The hyperfine ground state of a trapped electron with 92 nuclei

A spin 1/2, S₁, has H = Σ A S₁·I (model values, MHz) with 6 × ²³Na (I = 3/2, A = 50), 6 × ³⁹K (I = 3/2, A = 30), 8 × ³⁹K (I = 3/2, A = 24), 12 × ¹⁹F (I = 1/2, A = 15), 12 × ²³Na (I = 3/2, A = 8), 24 × ¹⁹F (I = 1/2, A = 5) and 24 × ³⁵Cl (I = 3/2, A = 3). Bound the lowest energy E₀.

Bounds are rounded outwards (lower ones down, upper ones up), term by term in the sums for δ. Errors come from the printed bounds.

E₀ is at least the sum of the minima of H's parts, and for spins a ≤ b a dot product lies between −a(b+1) and ab. Nucleus by nucleus, E₀ ≥ −6×50×(1/2)×(3/2 + 1) − 6×30×(1/2)×(3/2 + 1) − 8×24×(1/2)×(3/2 + 1) − 12×15×(1/2)×(1/2 + 1) − 12×8×(1/2)×(3/2 + 1) − 24×5×(1/2)×(1/2 + 1) − 24×3×(1/2)×(3/2 + 1) = −1275.

Call the groups' total spins S₂ to S₈. A star of bonds has no sign problem, so by Perron–Frobenius the ground state has each at its largest size, K = 6×3/2 = 9 for S₂, 6×3/2 = 9 for S₃, 8×3/2 = 12 for S₄, 12×1/2 = 6 for S₅, 12×3/2 = 18 for S₆, 24×1/2 = 12 for S₇ and 24×3/2 = 36 for S₈. Lieb–Mattis gives its total spin, S = |9 + 9 + 12 + 6 + 18 + 12 + 36 − 1/2| = 203/2. The collinear state gives E₀ ≤ −(1/2)×(50×9 + 30×9 + 24×12 + 15×6 + 8×18 + 5×12 + 3×36) = −705, and group by group E₀ ≥ −50×(1/2)×(9 + 1) − 30×(1/2)×(9 + 1) − 24×(1/2)×(12 + 1) − 15×(1/2)×(6 + 1) − 8×(1/2)×(18 + 1) − 5×(1/2)×(12 + 1) − 3×(1/2)×(36 + 1) = −772.5.

Slice the couplings into nested layers, each with one coupling to a sum of spins S(…):
  20 S₁·S₂ ≥ −20×(1/2)×(9 + 1) = −100
  6 S₁·S(2,3) ≥ −6×(1/2)×(18 + 1) = −57
  9 S₁·S(2,3,4) ≥ −9×(1/2)×(30 + 1) = −139.5
  7 S₁·S(2,3,4,5) ≥ −7×(1/2)×(36 + 1) = −129.5
  3 S₁·S(2…6) ≥ −3×(1/2)×(54 + 1) = −82.5
  2 S₁·S(2…7) ≥ −2×(1/2)×(66 + 1) = −67
  3 S₁·S(2…8) ≥ −3×(1/2)×(102 + 1) = −154.5
So E₀ ≥ −730.

For spin 1/2 and A > 0 the ground state has every group up and the central spin down, mixed with single flip-flops. Its energy is −ΣAK/2 − δ, where the secular equation reads δ = Σ A²K/(2ΣAK + 2δ − A). Here 2ΣAK = 2820 and A²K = 50²×9 = 22500, 30²×9 = 8100, 24²×12 = 6912, 15²×6 = 1350, 8²×18 = 1152, 5²×12 = 300, 3²×36 = 324. The right side falls with δ, so upper and lower bounds alternate, starting from half the largest A:
  δ ≤ 25 gives δ ≥ 22500/2820 + 8100/2840 + 6912/2846 + 1350/2855 + 1152/2862 + 300/2865 + 324/2867 ≥ 7.97 + 2.85 + 2.42 + 0.47 + 0.4 + 0.1 + 0.11 = 14.32
  δ ≥ 14.32 gives δ ≤ 22500/2798.64 + 8100/2818.64 + 6912/2824.64 + 1350/2833.64 + 1152/2840.64 + 300/2843.64 + 324/2845.64 ≤ 8.04 + 2.88 + 2.45 + 0.48 + 0.41 + 0.11 + 0.12 = 14.49
  δ ≤ 14.49 gives δ ≥ 22500/2798.98 + 8100/2818.98 + 6912/2824.98 + 1350/2833.98 + 1152/2840.98 + 300/2843.98 + 324/2845.98 ≥ 8.038 + 2.873 + 2.446 + 0.476 + 0.405 + 0.105 + 0.113 = 14.456
  δ ≥ 14.456 gives δ ≤ 22500/2798.912 + 8100/2818.912 + 6912/2824.912 + 1350/2833.912 + 1152/2840.912 + 300/2843.912 + 324/2845.912 ≤ 8.039 + 2.874 + 2.447 + 0.477 + 0.406 + 0.106 + 0.114 = 14.463
So E₀ ≥ −(2820/4 + 14.463) = −719.463, and E₀ ≤ −719.456.

From above, couple spins of sizes a and b to c (a ⊗ b → c), step by step. In a coupled state Sᵢ acts as gᵢS(X) (projection theorem), with g = 1 at first. Joining X to Y adds the energy G times the product S(X)·S(Y), where G = Σ A gᵢgⱼ over the bonds between them:
  Align S(2,3,4,5) to 36: g = 1/6 for spin 6, 1/4 for spin 9 and 1/3 for spin 12.
  Align S(6,7,8) to 66: g = 2/11 for spin 12, 3/11 for spin 18 and 6/11 for spin 36.
  S₁ with S(2,3,4,5), 1/2 ⊗ 36 → 71/2: product (1295.75 − 0.75 − 1332)/2 = −18.5, G = 50×(1/4) + 30×(1/4) + 24×(1/3) + 15×(1/6) = 30.5, energy −564.25; g scales by (0.75 − 18.5)/1295.75 = −1/73 and 74/73.
  S(1…5) with S(6,7,8), 71/2 ⊗ 66 → 203/2: product (10403.75 − 1295.75 − 4422)/2 = 2343, G = 8×(−1/73)×(3/11) + 5×(−1/73)×(2/11) + 3×(−1/73)×(6/11) = −52/803, energy −11076/73.
So E₀ ≤ −564.25 − 11076/73 < −715.97, with S = 203/2.

Diagonalizing 8 states certifies −719.4603 ≤ E₀ ≤ −719.4602 MHz. Measured from the upper end, and relative to the 14.4602 that it gains below the collinear state, the errors are 3842% for nuclei, 367% for groups, 73% for layers, 0.019% for δ's lower bound on E₀ and 24% for the coupled state. At total Sᶻ = 203/2, ⟨Sᶻ⟩ ≈ −0.490 for S₁, 8.994 for S₂, 8.998 for S₃, 11.998 for S₄, 6.000 for S₅, 18.000 for S₆, 12.000 for S₇ and 36.000 for S₈.